Three gravitating masses, 1, 1 and 19

In the 3D continuum (ħ = 1), three particles with masses 1, 1 and 19 have
H = p₁²/2 + p₂²/2 + p₃²/38 − 1/r₁₂ − 19/r₁₃ − 19/r₂₃.
E is the bottom of the spectrum at zero total momentum, with no exchange symmetry imposed.

Final and intermediate bounds are rounded outwards (lower ones down, upper ones up), with their coefficients rounded in the safe direction and the minima after the result to the nearest. Gaps come from the printed bounds.

1. Pairs. If the momentum k is conjugate to a separation r, then ak² − g/r is a hydrogen atom, so at least −g²/(4a). A sum of such terms is at least the sum of their minima. If each particle splits its kinetic energy equally among its pairs, they get a = 1/2, 5/19, 5/19, and E ≥ −(1/(1/2) + 2·361/(5/19))/4 = −686.4.

2. Pairs at zero total momentum. Each of these momenta is conjugate to its pair's separation, and is squared using p₁ + p₂ + p₃ = 0:
k₁₂ = p₁/2 − p₂/2, k₁₂² = p₁²/2 + p₂²/2 − p₃²/4
k₁₃ = 0.965p₁ − 0.035p₃, k₁₃² = 0.965p₁² − 0.033775p₂² + 0.035p₃²
k₂₃ = 0.965p₂ − 0.035p₃, k₂₃² = −0.033775p₁² + 0.965p₂² + 0.035p₃²
The kinetic energy is at least 0.0393k₁₂² + 0.515k₁₃² + 0.515k₂₃², term by term:
p₁²: (1/2)·0.0393 + 0.965·0.515 − 0.033775·0.515 ≤ 1/2
p₂²: (1/2)·0.0393 − 0.033775·0.515 + 0.965·0.515 ≤ 1/2
p₃²: −(1/4)·0.0393 + 0.035·0.515 + 0.035·0.515 ≤ 1/38
So E ≥ −(1/0.0393 + 2·361/0.515)/4 ≥ −356.9.

3. Local energy. The positive ψ = exp(−r₁₂/2 − 18.05r₁₃ − 18.05r₂₃) cancels every 1/r, and by Barta's inequality E is at least the least value of
Hψ/ψ = −1/4 − 171.475 − 171.475 − 9.025·cos θ₁ − 9.025·cos θ₂ − 17.1475·cos θ₃,
where θᵢ is the triangle's angle at i. With unit vectors eᵢ along the opposite sides, taken round the triangle, Σ wᵢ cos θᵢ = w₁w₂w₃(Σ 1/wᵢ² − |Σ eᵢ/wᵢ|²)/2. Dropping the square leaves (17.1475·9.025/9.025 + 17.1475·9.025/9.025 + 9.025·9.025/17.1475)/2 = 19.5225. So E ≥ −362.8.

4. A trial state. Any state's mean energy bounds E from above. Put r₁₂ = x + y, r₁₃ = x + z, r₂₃ = y + z, with volume r₁₂r₁₃r₂₃ dx dy dz. For the weight exp(−αx − βy − γz), let Π = αβγ. In units of 1/Π³, the overlap (the integral of 1) is 2(α + β + γ)(αβ + αγ + βγ) − 4Π, and the integral of 1/r₁₂ is 2α²β² + (α + β + γ)Π. By parts, ψ = e^(−F) has ⟨p²⟩ = ⟨∇²F⟩/2. Take ψ = exp(−r₁₂/2 − 6r₁₃ − 6r₂₃).
ψ² has (α, β, γ) = (13, 13, 24), Π = 4056 and overlap 2·50·793 − 4·4056 = 63076. 1/r₁₂ gives 2·169² + 202800 = 259922, 1/r₁₃ gives 2·312² + 202800 = 397488 and 1/r₂₃ gives 2·312² + 202800 = 397488.
Then p₁² gives (1/2)·259922 + 6·397488 = 2514889, p₂² gives (1/2)·259922 + 6·397488 = 2514889 and p₃² gives 6·397488 + 6·397488 = 4769856. The kinetic energy is (1/2)·2514889 + (1/2)·2514889 + (1/38)·4769856 = 50167819/19 and the net attraction is 259922 + 19·397488 + 19·397488 = 15364466.
Multiplying the exponents by λ gives ⟨H⟩ ≤ 41.861λ² − 243.58λ. At λ ≈ 2.909, E ≤ −243.58²/(4·41.861) ≤ −354.3.

Result: −356.9 ≤ E ≤ −354.3. Relative to the trial state's total binding, 354.3, the gaps are 93.7% (equal shares), 0.73% (tuned shares) and 2.4% (local energy). A large basis gives −354.7 (uncertified), 2.2 above the lower bound and 0.4 below the upper.

In the trial state at λ = 2.909, ⟨p₁²⟩ ≈ 337.40, ⟨p₂²⟩ ≈ 337.40 and ⟨p₃²⟩ ≈ 639.92. The pair terms of step 2 then average:
12: 0.0393·177.42 − 11.987 ≈ −5.0, against the minimum −6.4
13: 0.515·336.59 − 19·18.332 ≈ −175.0, against the minimum −175.2
23: 0.515·336.59 − 19·18.332 ≈ −175.0, against the minimum −175.2